53 spin-polarized electrons in a three-dimensional parabolic dot

N = 53 spin-polarized electrons have H = Σ½(pᵢ² + rᵢ²) + ΣV(rᵢⱼ) on ℝ³, in oscillator units, with V = 2/r for each of 1378 pair distances r. This is Hooke's atom with ω = 1/4 in atomic units. E is the ground-state energy.

Bounds are rounded outwards (lower ones down, upper ones up), and the constants in the tangent bound in the safe direction. Gaps come from the printed numbers.

Filling shells gives 1 × 1.5 + 3 × 2.5 + 6 × 3.5 + 10 × 4.5 + 15 × 5.5 + 18 × 6.5 = 274.5 for V = 0, of which 273 is internal. Keeping fractions x of the internal kinetic energy and y of the trap leaves 273√(xy).

Tangent: convexity in r² gives 1/r ≥ 3/(2 × 5.05) − r²/(2 × 5.05³). Over 1378 pairs that uses 53 × 2/5.05³ ≤ 0.82307 of the trap, so E ≥ 1.5 + 273√0.17693 + 4134/5.05, at least 934.94.

Pairs: give them 0.15 of the kinetic energy and 0.86 of the trap, as 0.3p²/53 + 0.86r²/106 + 2/r each. Its levels are certified to be at least 0.6150 in odd states. So E ≥ 1.5 + 273√(0.85 × 0.14) + 1378 × 0.6150 ≥ 943.14. Giving them everything, as Hall and Post do, yields 925.17.

Onsager: centre a countercharge 53 on the centre of mass, ρ = 0, filling a ball of radius 5. Its potential is at least 79.5(1 − ρ²/75)/5, and its self-energy is 1685.4/5. Spreading each electron in a ball of radius 5/∛53 costs at most 0.9∛53/5. As field energy is positive, ΣV + 0.84800 × ½Σρᵢ² ≥ 2 × (505.620 − 35.835) up to rounding, so E ≥ 1.5 + 273√0.15200 + 939.570, at least 1047.50.

From above, average the C(21, 18) determinants of least quanta at internal frequency Ω. By relative quanta q, with 1/r in units of √(Ω/2π):
q | pairs | ⟨1/r⟩ | product
1 | 84765/256 | 4/3 | 441.484
3 | 29635/64 | 1 | 463.047
5 | 46431/128 | 5/6 | 302.285
7 | 11403/64 | 35/48 | 129.917
9 | 10989/256 | 21/32 | 28.170
The sum is 1364.903, so the energy is 1.5 + 136.5(Ω + 1/Ω) + 1089.035√Ω, and Ω = 0.36 gives E ≤ 1083.23.

Relative to the shift 1083.23 − 274.5, the gaps are 18% for the tangent, 17% for pairs and 4.4% for Onsager, so 1047.50 ≤ E ≤ 1083.23.

For other N:
N | free | tangent point | tangent bound | radius | Onsager | Ω | upper
26 | 108 | 4.1 | 292.07 | 4.05 | 317.34 | 0.45 | 332.55
52 | 268 | 5 | 906.33 | 4.95 | 1014.80 | 0.36 | 1049.73
54 | 281 | 5.05 | 963.89 | 5 | 1080.85 | 0.36 | 1117.16
106 | 691 | 6.2 | 2923.41 | 6.15 | 3348.48 | 0.29 | 3432.13